Free energy of the six-state clock antiferromagnet on the ruby lattice

The infinite ruby lattice has sites A to F in each cell (x,y). The bonds are A–B, A–C, A–D(−1,0), A–E(0,−1), B–C, B–D, B–F(0,−1), C–E, C–F(−1,0), D–E, D–F, E–F and their translates, where a bare letter means cell 0. Each site has an angle θ of 0 to 5 times 60°, and cᵢⱼ = 2cos(θᵢ − θⱼ). The Boltzmann weight has a factor (2/3)^cᵢⱼ for each bond. Z sums these weights on a box of N sites with free boundaries. Bound p = lim (ln Z)/N, which is −βf per site.

Bounds are rounded outwards (lower ones down, upper ones up). Gaps and percentages come from the printed numbers.

Label sublattices by x − y mod 3, and give the states 0, 1, 2, 3, 4, 5 independent probabilities (8/37, 2/37, 1/37, 2/37, 8/37, 16/37) on A₀, B₂ and C₁; (8/37, 16/37, 8/37, 2/37, 1/37, 2/37) on A₁, B₀ and C₂; (1/37, 2/37, 8/37, 16/37, 8/37, 2/37) on A₂, B₁ and C₀; (2/37, 1/37, 2/37, 8/37, 16/37, 8/37) on D₀, E₂ and F₁; (16/37, 8/37, 2/37, 1/37, 2/37, 8/37) on D₁, E₀ and F₂; (2/37, 8/37, 16/37, 8/37, 2/37, 1/37) on D₂, E₁ and F₀. By Gibbs–Bogoliubov, p is at least any state's entropy plus its mean log weight, here 1.4378 − 0.9664 ln(2/3), so p ≥ 1.8296.

Order the sites by y, then x, then letter, and write the weight as a product of one factor W per site, which depends on that site and on a few earlier ones, its shield. Summing over the last site turns its W into a number R(shield), and so on backwards, so each site multiplies Z by between min R and max R. Moving a positive factor from some sites in one W to their translates in another leaves p unchanged, and can make R more even. Each site is numbered 0, and its shield 1, 2, … is the first k of its list, but always includes those before the semicolon, with which it interacts.
A: D(−1,0), E(0,−1); F(−1,0), F(0,−1), E(1,−1)
B: A, F(0,−1); F(−1,0), E(1,−1), F(1,−1)
C: B, A, F(−1,0); E(1,−1), F(1,−1)
D: B; C, E(1,−1), F(1,−1), E(2,−1)
E: D, C; F(1,−1), E(1,−1), F(−1,0)
F: E, D; F(1,−1), E(1,−1), E(2,−1)
Shield states are listed up to rotations and reflections of all the spins together.

With nothing moved, only the sites that interact with site 0 matter.
A: W = (2/3)^(c₀₁ + c₀₂), so R(00) = 0.198 + 2×0.444 + 2×2.250 + 5.063 ≈ 10.65, R(01) = 2×0.2963 + 2 + 2×3.3750 ≈ 9.343, R(02) = 2×0.667 + 0.444 + 2×1.500 + 2.250 = 7.028, R(03) = 6 = 6.000.
B: W = (2/3)^(c₀₁ + c₀₂), so R(00) = 0.198 + 2×0.444 + 2×2.250 + 5.063 ≈ 10.65, R(01) = 2×0.2963 + 2 + 2×3.3750 ≈ 9.343, R(02) = 2×0.667 + 0.444 + 2×1.500 + 2.250 = 7.028, R(03) = 6 = 6.000.
C: W = (2/3)^(c₀₁ + c₀₂ + c₀₃), so R(000) = 0.088 + 2×0.296 + 2×3.375 + 11.391 ≈ 18.82, R(001) = R(010) = R(011) = 0.13 + 0.20 + 1.50 + 7.59 + 5.06 + 0.67 = 15.15, R(002) = R(020) = R(022) = 2×0.2963 + 2 + 2×3.3750 ≈ 9.343, R(012) = R(015) = R(021) = 2×0.444 + 0.198 + 2×2.250 + 5.063 ≈ 10.65, R(024) = 6 = 6.000, and otherwise R = 7.028.
D: W = (2/3)^c₀₁, and R = 4/9 + 2×2/3 + 2×3/2 + 9/4 = 253/36 always.
E: W = (2/3)^(c₀₁ + c₀₂), so R(00) = 0.198 + 2×0.444 + 2×2.250 + 5.063 ≈ 10.65, R(01) = 2×0.2963 + 2 + 2×3.3750 ≈ 9.343, R(02) = 2×0.667 + 0.444 + 2×1.500 + 2.250 = 7.028, R(03) = 6 = 6.000.
F: W = (2/3)^(c₀₁ + c₀₂), so R(00) = 0.198 + 2×0.444 + 2×2.250 + 5.063 ≈ 10.65, R(01) = 2×0.2963 + 2 + 2×3.3750 ≈ 9.343, R(02) = 2×0.667 + 0.444 + 2×1.500 + 2.250 = 7.028, R(03) = 6 = 6.000.
Hence, rounding outwards, 6.000 × 6.000 × 6.000 × 253/36 × 6.000 × 6.000 ≤ e^(6p) ≤ 10.65 × 10.65 × 18.83 × 253/36 × 10.65 × 10.65, and 1.818 ≤ p ≤ 2.392.

At k = 1, move factors from 1,2 of C to 0,1 of B and 1,2 of F to 0,1 of E.
A: W = (2/3)^(c₀₁ + c₀₂), so R(00) = 0.198 + 2×0.444 + 2×2.250 + 5.063 ≈ 10.65, R(01) = 2×0.2963 + 2 + 2×3.3750 ≈ 9.343, R(02) = 2×0.667 + 0.444 + 2×1.500 + 2.250 = 7.028, R(03) = 6 = 6.000.
B: W = (2/3)^(c₀₁ + c₀₂) · (5/4)^c₀₁, so R(00) = 0.3086 + 2×0.5556 + 2×1.8000 + 3.2400 ≈ 8.260, R(01) = 0.463 + 0.370 + 0.800 + 2.160 + 2.700 + 1.250 = 7.743, R(02) = 1.042 + 0.556 + 0.533 + 0.960 + 1.800 + 1.875 = 6.766, R(03) = 1.563 + 2×1.250 + 2×0.800 + 0.640 = 6.303.
C: W = (2/3)^(c₀₁ + c₀₂ + c₀₃) · (4/5)^c₁₂, so R(000) = 12.05, R(001) = 9.697, R(002) = 5.979, R(003) = 0.284 + 2×0.427 + 2×0.960 + 1.440 = 4.498, R(010) = R(011) = 12.12, R(012) = R(015) = 8.519, R(013) = R(014) = 5.622, R(020) = R(022) = 11.68, R(021) = 2×0.556 + 0.247 + 2×2.813 + 6.328 ≈ 13.31, R(023) = R(025) = 8.785, R(024) = 7.500, and otherwise R = 10.98.
D: W = (2/3)^c₀₁, and R = 4/9 + 2×2/3 + 2×3/2 + 9/4 = 253/36 always.
E: W = (2/3)^(c₀₁ + c₀₂) · (6/5)^c₀₁, so R(00) = 0.2844 + 2×0.5333 + 2×1.8750 + 3.5156 ≈ 8.617, R(01) = 0.4267 + 0.3556 + 0.8333 + 2.3438 + 2.8125 + 1.2000 ≈ 7.972, R(02) = 0.960 + 0.533 + 0.556 + 1.042 + 1.875 + 1.800 = 6.766, R(03) = 1.4400 + 2×1.2000 + 2×0.8333 + 0.6944 = 6.201.
F: W = (2/3)^(c₀₁ + c₀₂) · (5/6)^c₁₂, so R(00) = 0.1372 + 2×0.3086 + 2×1.5625 + 3.5156 = 7.395, R(01) = 2×0.2469 + 2×0.8333 + 2×2.8125 ≈ 7.785, R(02) = 2×0.800 + 0.533 + 2×1.800 + 2.700 = 8.433, R(03) = 6×1.440 = 8.640.
Hence, rounding outwards, 6.000 × 6.302 × 4.497 × 253/36 × 6.201 × 7.395 ≤ e^(6p) ≤ 10.65 × 8.260 × 13.32 × 253/36 × 8.617 × 8.640, and 1.818 ≤ p ≤ 2.222.

Next, arbitrary moved factors are optimized for each side separately, the lower one by a local search. The upper bound is then the Markov entropy decomposition, which replaces the entropy per site by that of a site given its shield. Gaps are relative to Δ = p − 1.7918, the gain over uniformly random states, which is 0.289 at the midpoint of the best bounds.
k | shield states | p ≥ | p ≤ | gap/Δ | time
1 | 37 | 1.888 | 2.202 | 109% | 0.1 s
2 | 40 | 1.923 | 2.177 | 88% | 0.1 s
3 | 120 | 2.009 | 2.126 | 40% | 0.2 s
4 | 672 | 2.068 | 2.091 | 8.0% | 0.7 s
5 | 3,936 | 2.0769 | 2.0840 | 2.5% | 23 s

The Bethe approximation, 2.1080, lies 8.3% of Δ above the best upper bound. At k = 3, the upper bound is 2.392 with nothing moved, no better with one-site factors, 2.127 with pairs and 2.126 with triples, as with all factors.

The local distribution that attains the k = 5 upper bound has, uncertified, ⟨cᵢⱼ⟩ = −0.677, against −0.483 in the product state. With the weight (2/3)^(cᵢⱼ) changed to w^(cᵢⱼ), the bounds on p are these.
w | product state ≥ | k = 3 ≥ | k = 3 ≤
1/3 | 3.371 | 2.934 | 3.576
1/2 | 2.334 | 2.339 | 2.646
3/5 | 1.971 | 2.118 | 2.296
2/3 | 1.829 | 2.009 | 2.126
3/4 | 1.791 | 1.908 | 1.969
4/5 | 1.791 | 1.864 | 1.902
7/8 | 1.791 | 1.819 | 1.833